Closed-form bounds for a benzenoid C₃₄H₂₀ hydrocarbon of eight rings in the Hubbard model

The molecule is C₃₄H₂₀, with the SMILES c1ccc2cc3c(ccc4cc5c(ccc6cc7ccc8ccccc8c7cc65)cc43)cc2c1. Its 34 carbons, numbered in that order, have one π orbital each, and the 41 bonds are 1–2–…–29, 30–31, 32–33–34, 1–34, 4–33, 6–31, 7–32, 10–31, 12–29, 13–30, 16–29, 18–27 and 21–26. The Hamiltonian is H = −t Σ hᵢⱼ + U Σ nᵢ↑nᵢ↓, where hᵢⱼ = Σσ (c†ᵢσ cⱼσ + h.c.) hops along a bond. Here t = 1 and U = 2.4, so energies are in units of t.

We bracket E₀, the lowest energy of this finite lattice model with 34 π electrons, from the bond graph and its spectrum. Working figures are rounded, while bounds come from interval arithmetic.

Bounds are rounded outwards (lower ones down, upper ones up), and working figures to the nearest. Gaps and percentages come from the printed bounds.

The graph is bipartite, with the 17 atoms 1, 3, 5, 7, 9, 11, 13, 15, 17, 19, 21, 23, 25, 27, 29, 31 and 33 on one sublattice and 17 on the other, so by Lieb's theorem the ground state has spin 0. Its adjacency matrix A has no zero eigenvalues, and the eigenvalues are ±x, where y = x² solves y¹⁷ − 41y¹⁶ + 758y¹⁵ − … − 1681 = 0. So x = 2.5615, 2.4570, 2.2903, 2.0843, 1.8406, 1.6040, 1.5507, 1.4520, 1.3658, 1.2874, 1.1386, 1.0693, 1, 0.7790, 0.5595, 0.5362 and 0.4104. Dropping the repulsion gives E₀ ≥ −2Σx ≥ −47.974.

Langer and Mattis's bound splits H − 20.4 by spin, into two copies of Tσ + 0.6Σsᵢ(nᵢσ − ½), where Tσ is one spin's hopping and sᵢ = 2nᵢ,−σ − 1 = ±1 is conserved. With s the diagonal matrix of those signs, each is at least −½tr√(A² + 0.36 − 0.6(As + sA)). Changing sign on one sublattice reverses only the last term, so by concavity it can be dropped:
E₀ ≥ 20.4 − tr√(A² + 0.36) ≈ 20.4 − 2(2.6308 + 2.5292 + 2.3676 + 2.1689 + 1.9359 + 1.7125 + 1.6627 + 1.5711 + 1.4918 + 1.4204 + 1.2870 + 1.2261 + 1.1662 + 0.9833 + 0.8204 + 0.8047 + 0.7269) = −32.6110, and the certified bound is E₀ ≥ −32.612.

Counting closed walks avoids the eigenvalues. From tr A² = 82, Jensen's inequality gives E₀ ≥ 20.4 − 34√(41/17 + 0.36) ≥ −36.206. The graph has 41 bonds, 62 two-bond paths, 93 three-bond paths, 14 three-armed stars and eight 6-cycles, so tr A⁴ = 2×41 + 4×62 = 330 and tr A⁶ = 2×41 + 12×62 + 6×93 + 12×14 + 12×8 = 1648. The Gauss rule with these moments of y = x² has nodes at the roots of 1124y² − 7243y + 6559, 1.0899 and 5.3540, with weights 23.4602 and 10.5398. It can only overestimate √(y + 0.36), whose fourth derivative is negative, so E₀ ≥ −33.044, which recovers 88% of the 3.594 that Jensen lost.

For upper bounds, let the two spins fill the negative levels of −A with opposite staggered potentials ±Δ. At Δ = 0.4, with ω = √(x² + Δ²), each eigenvalue ±x contributes −x²/ω to the hopping energy and Δ/ω to the total staggered moment.

x | eigenvalues | ω | x²/ω | Δ/ω
2.5615 | 2 | 2.593 | 2.530 | 0.154
2.4570 | 2 | 2.489 | 2.425 | 0.161
2.2903 | 2 | 2.325 | 2.256 | 0.172
2.0843 | 2 | 2.122 | 2.047 | 0.189
1.8406 | 2 | 1.884 | 1.798 | 0.212
1.6040 | 2 | 1.653 | 1.556 | 0.242
1.5507 | 2 | 1.601 | 1.502 | 0.250
1.4520 | 2 | 1.506 | 1.400 | 0.266
1.3658 | 2 | 1.423 | 1.311 | 0.281
1.2874 | 2 | 1.348 | 1.230 | 0.297
1.1386 | 2 | 1.207 | 1.074 | 0.331
1.0693 | 2 | 1.142 | 1.001 | 0.350
1.0000 | 2 | 1.077 | 0.929 | 0.371
0.7790 | 2 | 0.876 | 0.693 | 0.457
0.5595 | 2 | 0.688 | 0.455 | 0.581
0.5362 | 2 | 0.669 | 0.430 | 0.598
0.4104 | 2 | 0.573 | 0.294 | 0.698

The hopping energy is −45.862, and the moment per atom is m = 0.3300. Each atom's double occupancy is (1 − mᵢ²)/4, and uneven moments only lower the total, so this spin-density wave's repulsion is at most 20.4(1 − m²) ≈ 18.178, and E₀ ≤ −27.684. A self-consistent unrestricted determinant reaches −27.740, with |n↑ − n↓| = 0.45 (32), 0.43 (17), 0.42 (5), 0.41 (11, 30), 0.40 (8, 9, 15), 0.39 (14, 28), 0.38 (20), 0.37 (3, 19, 34), 0.33 (1, 2, 22), 0.32 (25), 0.30 (24), 0.29 (23), 0.28 (6, 12, 31), 0.27 (7, 10, 13, 27, 29), 0.26 (16), 0.25 (4, 18, 33), 0.24 (26) and 0.23 (21) on the atoms in brackets.

The free determinant Φ can also be mixed with Σ(nᵢ↑ − ½)(nᵢ↓ − ½)Φ. Φ's bond orders pᵢⱼ = (sign A)ᵢⱼ run from 0.440 on 6–31 to 0.784 on 8–9. Before rounding, they have Σp⁴ = 5.709 over all pairs and Σp³ = 8.835 over bonds. By Wick's theorem the new state has norm² v = (34 + 2×5.709)/16 = 2.839, and lies (47.973 + 2×8.835)/(4v) = 5.780 above Φ. This two-state mixture has about −27.573 + 2.890 − √(2.890² + 5.76v), and gives E₀ ≤ −29.653.

With the two-state mixture, −32.612 ≤ E₀ ≤ −29.653, a gap of 10% of that state's binding energy from separate atoms. The ground state is also a trial state at any other U′, with energy E₀ + (U′ − 2.4)D, where D = Σ⟨nᵢ↑nᵢ↓⟩. Langer and Mattis's bound is −43.970 at U′ = 0.5 and −22.047 at U′ = 5.5, so (−22.047 + 29.653)/3.1 ≤ D ≤ (−29.653 + 43.970)/1.9. The mean double occupancy D/34 therefore lies between 0.072 and 0.222.